Five impenetrable particles of unequal masses

Point particles of masses 1, 1, 1, 6 and 6 keep that order in a hard box of length 1. H = −Σ(1/mᵢ)∂ᵢ², and ψ vanishes at every contact, so this is a billiard in a 5-simplex. Bound its ground energy E, in units of π².

Bounds are rounded outwards (lower ones down, upper ones up). Percentages come from the printed bounds.

Equal masses m are free fermions with E = 55/m, and adding mass lowers E, so 55/6 ≤ E ≤ 55.

Let s₀, …, s₅ be the gaps. Their product φ is positive, and its local energy Hφ/φ, whose minimum is a lower bound (Barta), is 2/(s₀s₁) + 2/(s₁s₂) + 2/(s₂s₃) + 1/(3s₃s₄) + 1/(3s₄s₅). Apply AM–GM with the weights (8, 5, 7, 2, 5)/27. The resulting monomial is least at s = (8, 13, 12, 9, 7, 5)/54, so π²E ≥ 8×27³/(5¹⁰·7¹⁴·8¹⁶·9⁹·12¹⁴·13¹³·30⁵)^(1/27), or E ≥ 19.19.

Dropping the kinetic energy of every (k + 1)-th particle turns it into a wall that may stand anywhere. A block between walls costs e/length², and by Hölder the blocks together cost at least (Σ∛e)³. Unequal blocks are triangles and tetrahedra, certified by finite elements. Their e and all cube roots are rounded down.

k | frozen particles | blocks' masses and e | cost
1 | 1, 3, 5 | (1) 1; (6) 1/6 | (1 + 0.550)³ ≥ 3.723
1 | 2, 4 | (1) 1; (1) 1; (6) 1/6 | (1 + 1 + 0.550)³ ≥ 16.58
2 | 1, 4 | (1, 1) 5; (6) 1/6 | (1.709 + 0.550)³ ≥ 11.52
2 | 2, 5 | (1) 1; (1, 6) 2.475 | (1 + 1.352)³ ≥ 13.01
2 | 3 | (1, 1) 5; (6, 6) 5/6 | (1.709 + 0.941)³ ≥ 18.60
3 | 1, 5 | (1, 1, 6) 8.718 | (2.058)³ ≥ 8.716
3 | 2 | (1) 1; (1, 6, 6) 5.220 | (1 + 1.734)³ ≥ 20.43
3 | 3 | (1, 1) 5; (6, 6) 5/6 | (1.709 + 0.941)³ ≥ 18.60
3 | 4 | (1, 1, 1) 14; (6) 1/6 | (2.410 + 0.550)³ ≥ 25.93

Each particle moves in k of its k + 1 rows, so E ≥ 3.723 + 16.58 ≥ 20.30, E ≥ (11.52 + 13.01 + 18.60)/2 ≥ 21.56 and E ≥ (8.716 + 20.43 + 18.60 + 25.93)/3 ≥ 24.55. From above, try Πsᵃ, with a power a for each gap.

gap | adjacent Σ1/m | a | Σ(1/m)/(2a − 1) | mean s
s₀ | 1 | 3/2 | 1/2 | 4/23 = 0.174
s₁ | 1 + 1 = 2 | 7/4 | 4/5 | 4.5/23 = 0.196
s₂ | 1 + 1 = 2 | 7/4 | 4/5 | 4.5/23 = 0.196
s₃ | 1 + 1/6 = 7/6 | 3/2 | 7/12 | 4/23 = 0.174
s₄ | 1/6 + 1/6 = 1/3 | 1 | 1/3 | 3/23 = 0.130
s₅ | 1/6 | 1 | 1/6 | 3/23 = 0.130

With Σ(2a + 1) = 23 and the fourth column's sum, Dirichlet's integral gives π²E ≤ 22×21×(191/60)/4. A polynomial factor improves on it:

degree | terms | E ≤ | excess over 25.93 | time
0 | 1 | 37.26 | 44% | 6 ms
1 | 6 | 35.40 | 37% | 5 ms
2 | 21 | 33.65 | 30% | 7 ms
3 | 56 | 32.46 | 25% | 10 ms

So 25.93 ≤ E ≤ 32.46, where the lower bound is the cost of freezing particle 4, since each row is a bound by itself. The last trial state has the mean gaps (0.171, 0.214, 0.214, 0.179, 0.121, 0.101).